The spin of six strongly repelling electrons on a seven-site cluster with 15 bonds

The seven sites have one orbital each, and the 15 bonds are 1–2–3–4–5–6, 1–4, 1–6, 1–7, 2–4, 2–5, 2–7, 3–6, 3–7, 4–6 and 5–7. The Hamiltonian is H = −t Σ hᵢⱼ + U Σ nᵢ↑nᵢ↓, where hᵢⱼ = Σσ (c†ᵢσ cⱼσ + h.c.) hops along a bond. Here t = −1, so energies are in units of |t|.

This finite Hubbard model holds six electrons, and E(S) is its lowest energy with total spin S. Which spin does the ground state have at large U, and from which U on can that be proved?

Each U that suffices for the proof is rounded up, as are bounds marked ≤, and any U up to which a trial state wins is rounded down. Ratios and percentages come from the printed numbers.

The one-electron levels are −2.83692, −1.61803, −0.48892, 0 (twice), 0.61803 and 4.32584. The fully polarized state fills the lowest six, for an energy of −4.3258 at any U. There is one hole, and the product of the matrix elements −t is positive around every loop, so Nagaoka's theorem puts that state among the lowest at U = ∞. Let T be the hopping, P project on states with no doubly occupied site, and Q = 1 − P. At U = ∞ only PTP is left.

S | multiplets in P | in Q | lowest of T | lowest of PTP
0 | 35 | 455 | −9.8877 | −3.1160
1 | 63 | 525 | −9.3988 | −3.5752
2 | 35 | 105 | −7.7808 | −3.9594
3 | 7 | 0 | −4.3258 | −4.3258

The septet wins at U = ∞, and since that state feels no repulsion, its energy E* ≈ −4.3258 is an upper bound at every U. For another spin, let γ be the height of PTP above E*, and κ the depth of T below E*, so that Q(H − E*)Q ≥ U − κ. With B = QTP, the Schur complement shows that this spin lies above E* once U > κ + ‖B(PTP − E*)⁻¹B†‖, and more crudely once U > κ + ‖B‖²/γ. For S = 2 the crude value is about 3.4550 + 18.95/0.3664. Keeping all of QHQ gives the exact U at which the spin passes E*. Each value is rounded up and verified (0.4 s in all), and covers every larger U.

S | κ | γ | ‖B‖² | U that suffices: crude | with the resolvent | with all of QHQ
0 | 5.5619 | 1.2098 | 30.90 | 31.2 | 18.2 | 11.5
1 | 5.0730 | 0.7506 | 26.91 | 41.0 | 21.2 | 15
2 | 3.4550 | 0.3664 | 18.95 | 55.2 | 22.8 | 18.5

So the ground state is a septet for every U ≥ 18.5. The crude test asks for 3.0 times that, and the resolvent for 1.23 times. Trial states show where full polarization fails. Moving the top electron to the lowest orbital with its spin reversed gains 3.4550, and costs U times the double occupancy Σ⟨nᵢ↑⟩⟨nᵢ↓⟩ = 3×0.8706×0.1959 + 2×0.6775×0.0609 + 2×0.5166×0.1452 ≈ 0.744. A Gutzwiller factor g on the doubly occupied amplitudes trades one for the other.

g | ⟨T⟩ − E* ≤ | double occupancy ≤ | beats E* for U <
1 | −3.4549 | 0.74427 | 4.64
0.7 | −3.2692 | 0.58781 | 5.56
0.5 | −2.7305 | 0.42116 | 6.48
0.3 | −1.5112 | 0.20757 | 7.28
0.2 | −0.5853 | 0.10428 | 5.61
0.1 | 0.4851 | 0.02828 | never

The best state with one reversed spin beats E* up to U = 18.4. The threshold for full polarization therefore lies between 18.4 and 18.5. The table's best Gutzwiller state gets to 39% of the latter. Uncertified values of E(S) − E*, for the spins that depend on U, are:

U | S = 0 | S = 1 | S = 2
0.5 | −4.798 | −4.502 | −3.092
1 | −4.084 | −3.971 | −2.750
2 | −3.062 | −3.035 | −2.140
5 | −1.319 | −1.439 | −0.976
10 | −0.170 | −0.422 | −0.315
20 | 0.509 | 0.226 | 0.029
50 | 0.929 | 0.565 | 0.232

Other electron numbers N < 7 go the same way.

N | E* | other S | κ | γ | ‖B‖² | U with the resolvent | with all of QHQ
2 | −4.7266 (S = 0) | 1 | −0.2717 | 0.2717 | 0.00 | 0 | 0
3 | −5.8654 (S = 1/2) | 3/2 | −0.9215 | 0.9215 | 0.00 | 0 | 0
4 | −6.0357 (S = 0) | 1 | 1.7451 | 0.2249 | 22.13 | 36.3 | 31.3
4 | the same | 2 | −1.0918 | 1.0918 | 0.00 | 0 | 0
5 | −5.3817 (S = 1/2) | 3/2 | 2.3991 | 0.0660 | 21.15 | 95.4 | 90.9
5 | the same | 5/2 | −0.4378 | 0.4378 | 0.00 | 0 | 0